Boundary terms in a cluster bound for the t–J–V model on the martini lattice at n = 5/8

Spin-½ electrons move on an infinite two-dimensional lattice with sites A, B, C and D in each cell, and the operators c are projected so that no site is doubly occupied. Each cell's bonds, with the far end's cell offset in brackets, are of two types:
  α (spokes): A–B, C–A(1,0), D–A(0,1), with t = −1, J = 0.3
  β (triangles): B–C, B–D, C–D, with t = −1.5, J = 0.68
Each site has three bonds.

  H = Σ_bonds [−t T_ij + V n_i n_j + J(S_i·S_j − (1/4) n_i n_j)],

with T_ij = Σ_σ (c†_iσ c_jσ + h.c.), n_i = n_i↑ + n_i↓ and S_i the spin at i. Here V = 2. There are n = 5/8 electrons per site, or 5/2 per cell, and e is the ground-state energy per site.

Take the cluster A00 B00 C00 D00 A01, with sites numbered 1 to 5 in that order. Sites are named by position, so B10 is site B of cell (1,0). Which equalities between the means of equivalent operators raise its lower bound on e most, once the weights of H's own terms are optimized?

Bounds are rounded outwards (lower ones down, upper ones up). Gaps and percentages come from the printed numbers.

Averaging a ground state over the lattice's symmetries keeps its energy and gives equivalent terms equal means. The equivalent sites are B ~ C ~ D. So if a cluster operator h has the same total coefficient, for each type of term, as one cell of H − μ Σ n_i, then 4e − 2.5μ = ⟨h⟩, which is at least the lowest level λ of h over all sectors of particle number and Sᶻ. Each bound has its own best μ, and a cluster's means refer to a mixture of the lowest states of h with the right density. The cluster has the bonds α 12 45, β 23 24 34. Equal weights give
  h = 1.5(T_12 + T_23 + T_24 + T_34 + T_45) + 0.45(S_1·S_2 + S_4·S_5) + 2.8875(n_1 n_2 + n_4 n_5) + 0.68(S_2·S_3 + S_2·S_4 + S_3·S_4) + 1.83(n_2 n_3 + n_2 n_4 + n_3 n_4) − μ[0.5(n_1 + n_5) + (n_2 + n_3 + n_4)],
and e ≥ −0.4133 at μ ≈ 5.89. The largest sector has 30 states. Some of the means that should agree are (uncertified)
  S_2·S_3 −0.248, S_2·S_4 0.028;
  n_2 n_3 0.477, n_2 n_4 0.231;
  n_2 0.532, n_3 0.935.
The optimized weights, at μ = 5.2, round to
  h = 3(T_12 + T_45)/2 + 2.11(T_23 + T_34)/2 + 2.39 T_24 + 0.9(S_1·S_2 + S_4·S_5)/2 + 1.38(S_2·S_3 + S_3·S_4)/2 + 0.66 S_2·S_4 + 5.775(n_1 n_2 + n_4 n_5)/2 + 2.71(n_2 n_3 + n_3 n_4)/2 + 2.78 n_2 n_4 − 5.2(n_1 + n_5)/2 − 14.06(n_2 + n_4)/2 − 1.54 n_3.
With 0, 1, 2, … electrons the lowest levels are about 0.00, −9.74, −13.752, −13.757, −13.61, −10.53. The proved minimum gives e ≥ [−13.7569 + 5.2 × 2.5]/4 ≥ −0.1893. A separate certificate, not shown, has less rounded coefficients, and its own minimum over all particle numbers gives −0.1889.

Upper bounds come from trial states. Uncorrelated sites, filled at random, have energy 2253/2048. A Fermi sea with one fixed spin direction on each site in a tripled cell (a net spin of 0.31 per site, densities that differ by up to 0.35 on equivalent sites) gives e ≤ 0.0415. Separate strips holding 11/12 of the bonds, in matrix-product states of bond dimension 120, give e ≤ −0.0023. A gap is the distance from a lower bound to −0.0023, relative to the energy 2253/2048 + 0.0023 ≈ 1.1024 gained over the uncorrelated sites.

If operators F and G are equivalent in the lattice, a multiple of F − G may be added to h, and the best one forces ⟨F⟩ = ⟨G⟩. Below, operators are averaged over the permutations generated by (1 5)(2 4). We write S_ij = ½ c†_i σ c_j + h.c. (σ being the Pauli matrices). For the five types of operator whose means disagree most, among simple ones on up to three orbitals, imposing just the most violated relation gives
  n_2 T_13 − n_2 T_14, with mean 0.143: e ≥ −0.1844;
  T_13 − T_14, with mean 0.132: e ≥ −0.1854;
  S_2·S_14 − S_2·S_13, with mean 0.083: e ≥ −0.1765;
  S_3·S_24 − S_2·S_34, with mean 0.069: e ≥ −0.1825;
  n_1 n_2 n_4 − n_1 n_2 n_3, with mean 0.068: e ≥ −0.1787.
Each step below makes such trials and keeps the best, reoptimizing all coefficients. An arrow is a translation, and ~ another symmetry.
step | F | G | their sites | ⟨F⟩, ⟨G⟩ before | both after | lower bound | its rise as a share of the starting gap
1 | S_2·S_14 | S_2·S_13 | B00 A00 D00 ~ B00 A00 C00 | −0.109, −0.192 | −0.133 | −0.1765 | 6.6%
2 | n_1 n_2 n_4 | n_1 n_2 n_3 | A00 B00 D00 ~ A00 B00 C00 | 0.118, 0.043 | 0.087 | −0.1628 | 7.3%
3 | T_14 | T_13 | A00 D00 ~ A00 C00 | 0.153, 0.108 | 0.144 | −0.1623 | 0.3%
4 | n_2 T_35 | n_3 T_14 | B00 C00 A01 ~ C00 A00 D00 | 0.132, 0.087 | 0.132 | −0.1612 | 0.6%
5 | S_2·S_35 | S_3·S_14 | B00 C00 A01 ~ C00 A00 D00 | 0.052, 0.023 | 0.031 | −0.1588 | 1.3%
6 | n_3 T_24 | n_2 T_34 | C00 B00 D00 ~ B00 C00 D00 | −0.331, −0.341 | −0.336 | −0.1584 | 0.2%
7 | S_3·S_24 | S_2·S_34 | C00 B00 D00 ~ B00 C00 D00 | −0.006, −0.027 | −0.031 | −0.1577 | 0.4%
8 | n_3 S_1·S_4 | n_2 S_3·S_5 | C00 A00 D00 ~ B00 C00 A01 | −0.061, −0.076 | −0.065 | −0.1573 | 0.2%
9 | S_1·S_24 | S_1·S_23 | A00 B00 D00 ~ A00 B00 C00 | 0.123, 0.113 | 0.122 | −0.1566 | 0.4%

Optimizing the weights of H's terms imposes 4 relations and gives −0.1889. Whole families add to that:
family | more relations | lower bound | share of that gap closed
+ n_k T_ij | 5 | −0.1643 | 13%
+ S_k·S_ij | 5 | −0.1644 | 13%
+ n_k S_i·S_j | 5 | −0.1740 | 8.0%
+ n_k n_i n_j | 1 | −0.1787 | 5.5%
+ n_i n_j | 1 | −0.1792 | 5.2%
+ T_ij | 1 | −0.1854 | 1.9%
+ S_i·S_j | 1 | −0.1886 | 0.2%
+ the families on up to two orbitals together | 3 | −0.1757 | 7.1%
+ the families on up to three orbitals together | 19 | −0.1546 | 18%
The single families' largest mismatches at the optimized weights are n_2 T_13 0.207 against n_2 T_14 0.064; S_2·S_14 −0.109 against S_2·S_13 −0.192; n_3 S_1·S_2 −0.020 against n_2 S_4·S_5 −0.072; n_1 n_2 n_4 0.106 against n_1 n_2 n_3 0.038; n_1 n_4 0.342 against n_1 n_3 0.275; T_13 0.279 against T_14 0.147; S_1·S_3 −0.070 against S_1·S_4 −0.097.
The last row took 0.1 s from a warm start, and the nine chosen relations reach 94% of its gain over their starting point.

The gap 0.1523 of the best bound splits among the terms of H by the difference of their uncertified means:
term | coefficient per site | mean in the bound | in the best trial state | part of the gap
T_ij on α bonds | 0.75 | −0.664 | −0.380 | 0.213
S_i·S_j on α bonds | 0.225 | −0.113 | −0.093 | 0.005
n_i n_j on α bonds | 231/160 | 0.190 | 0.294 | 0.150
T_ij on β bonds | 1.125 | −0.378 | −0.526 | −0.167
S_i·S_j on β bonds | 0.51 | −0.054 | 0.032 | 0.044
n_i n_j on β bonds | 1.3725 | 0.399 | 0.331 | −0.093

Result: −0.1546 ≤ e ≤ −0.0023, a gap of 14%. The lower bound comes from adding the families on up to three orbitals together, by a separate certificate that is not shown. The best mean-field energy found, 0.0415, is too high by 0.0438 to 0.1961.